Building the Kantorovich potential of four atoms on 11 sites of a square lattice

A finite lattice model has four atoms, at most one per site. The sites are A (1,0), B (2,0), C (3,0), D (1,1), E (2,1), F (3,1), G (0,2), H (1,2), J (2,2), K (1,3), L (2,3):

    A B C
    D E F
  G H J
    K L

The soft-core pair energy 200/(1 + r⁶/27) is rounded to w = 193, 154, 59, 36, 10, 7, 5, 2 at squared distances r² = 1, 2, 4, 5, 8, 9, 10, 13. The mean occupations are ρ = A 0.4, B 0.2, C 0.1, D 0.4, E 0.2, F 0.1, G 0.9, H 0.5, J 0.3, K 0.6, L 0.3. A plan is a mixture of configurations (lists of occupied sites) with these means, and V is the least mean repulsion of any plan. No quantum state with these occupations has less.

The pair energies are
    B   C   D   E   F   G   H   J   K   L
A 193  59 193 154  36  36  59  36   7   5
B     193 154 193 154  10  36  59   5   7
C          36 154 193   2  10  36   2   5
D             193  59 154 193 154  59  36
E                 193  36 154 193  36  59
F                       5  36 154  10  36
G                         193  59 154  36
H                             193 193 154
J                                 154 193
K                                     193

Given any potential u on the sites, call a configuration's repulsion minus its sum of u its net energy. If c is the lowest of the 330 net energies, averaging gives V ≥ c + Σ u_i ρ_i. Start from the Hartree potential Σ_{j≠i} w_ij ρ_j, rounded: u = A 235, B 262, C 147, D 484, E 419, F 212, G 303, H 537, J 445, K 375, L 317. The lowest is DFHK, with c = 550 − 484 − 212 − 537 − 375 = −1058, so V ≥ −1058 + 1454.5 = 396.5.

If every lowest configuration has at most k atoms in a set S, but ρ(S) > k, raising u on S by δ gains δ(ρ(S) − k), until a fuller configuration ties. Each step scans many sets for an S with a large gain. It lists the configurations that are lowest, then one that ties with them soonest and its present net energy.
1. S = AGJKL has ρ = 2.5 but gets 1 from DFHK. DEKL has 2 there, at 576 − 484 − 419 − 375 − 317 = −1019, so δ = 39. Now u = (274, 262, 147, 484, 419, 212, 342, 537, 484, 414, 356), c = −1097, V ≥ 455.
2. S = GK has ρ = 1.5 but gets 1 from DEKL, DFHK. AGJK has 2 there, at 446 − 274 − 342 − 484 − 414 = −1068, so δ = 29. Now u = (274, 262, 147, 484, 419, 212, 371, 537, 484, 443, 356), c = −1126, V ≥ 469.5.
3. S = GHKL has ρ = 2.3 but gets 2 from AGJK, DEKL, DFHK. BGHL has 3 there, at 436 − 262 − 371 − 537 − 356 = −1090, so δ = 36. Now u = (274, 262, 147, 484, 419, 212, 407, 573, 484, 479, 392), c = −1198, V ≥ 480.3.
4. S = ABDEGHK has ρ = 3.2 but gets 3 from AGJK, BGHL, DEKL, DFHK. BDHK has 4 there, at 640 − 262 − 484 − 573 − 479 = −1158, so δ = 40. Now u = (314, 302, 147, 524, 459, 212, 447, 613, 484, 519, 392), c = −1318, V ≥ 488.3.
5. S = ADGH has ρ = 2.2 but gets at most 2 from AGJK, BDHK, BGHL, DEKL, DFHK. AGHL has 3 there, at 483 − 314 − 447 − 613 − 392 = −1283, so δ = 35. Now u = (349, 302, 147, 559, 459, 212, 482, 648, 484, 519, 392), c = −1388, V ≥ 495.3.
6. S = CFG has ρ = 1.1 but gets at most 1 from AGHL, AGJK, BDHK, BGHL, DFHK. DFGK has 2 there, at 441 − 559 − 212 − 482 − 519 = −1331, so δ = 57. Now u = (349, 302, 204, 559, 459, 269, 539, 648, 484, 519, 392), c = −1445, V ≥ 501.
7. S = C has ρ = 0.1 but gets none from AGHL, AGJK, BGHL, DFGK, DFHK. CDHK has 1 there, at 493 − 204 − 559 − 648 − 519 = −1437, so δ = 8. Now u = (349, 302, 212, 559, 459, 269, 539, 648, 484, 519, 392), c = −1445, V ≥ 501.8.
8. S = DEGHJ has ρ = 2.3 but gets 2 from AGHL, AGJK, BGHL, CDHK, DFGK, DFHK. AGHJ has 3 there, at 576 − 349 − 539 − 648 − 484 = −1444, so δ = 1. Now u = (349, 302, 212, 560, 460, 269, 540, 649, 485, 519, 392), c = −1447, V ≥ 502.1.

The lowest configurations can now be mixed into ρ, and such a plan attains the bound:
probability | configuration | repulsion | sum of u
0.2 | AGJK | 36 + 36 + 7 + 59 + 154 + 154 = 446 | 1893
0.2 | BGHL | 10 + 36 + 7 + 193 + 36 + 154 = 436 | 1883
0.2 | DEGK | 193 + 154 + 59 + 36 + 36 + 154 = 632 | 2079
0.1 | AGHJ | 36 + 59 + 36 + 193 + 59 + 193 = 576 | 2023
0.1 | AGHL | 36 + 59 + 5 + 193 + 36 + 154 = 483 | 1930
0.1 | CDHK | 36 + 10 + 2 + 193 + 59 + 193 = 493 | 1940
0.1 | DFGK | 59 + 154 + 59 + 5 + 10 + 154 = 441 | 1888
Hence V = 0.2·446 + 0.2·436 + 0.2·632 + 0.1·576 + 0.1·483 + 0.1·493 + 0.1·441 = 502.1, which is 225.09 below the mean field, Σ_{i<j} w_ij ρ_i ρ_j = 727.19. Relative to that 225.09, the gap was 47% initially, 14% after step 2, 6.1% after step 4, 0.49% after step 6 and 0.13% after step 7.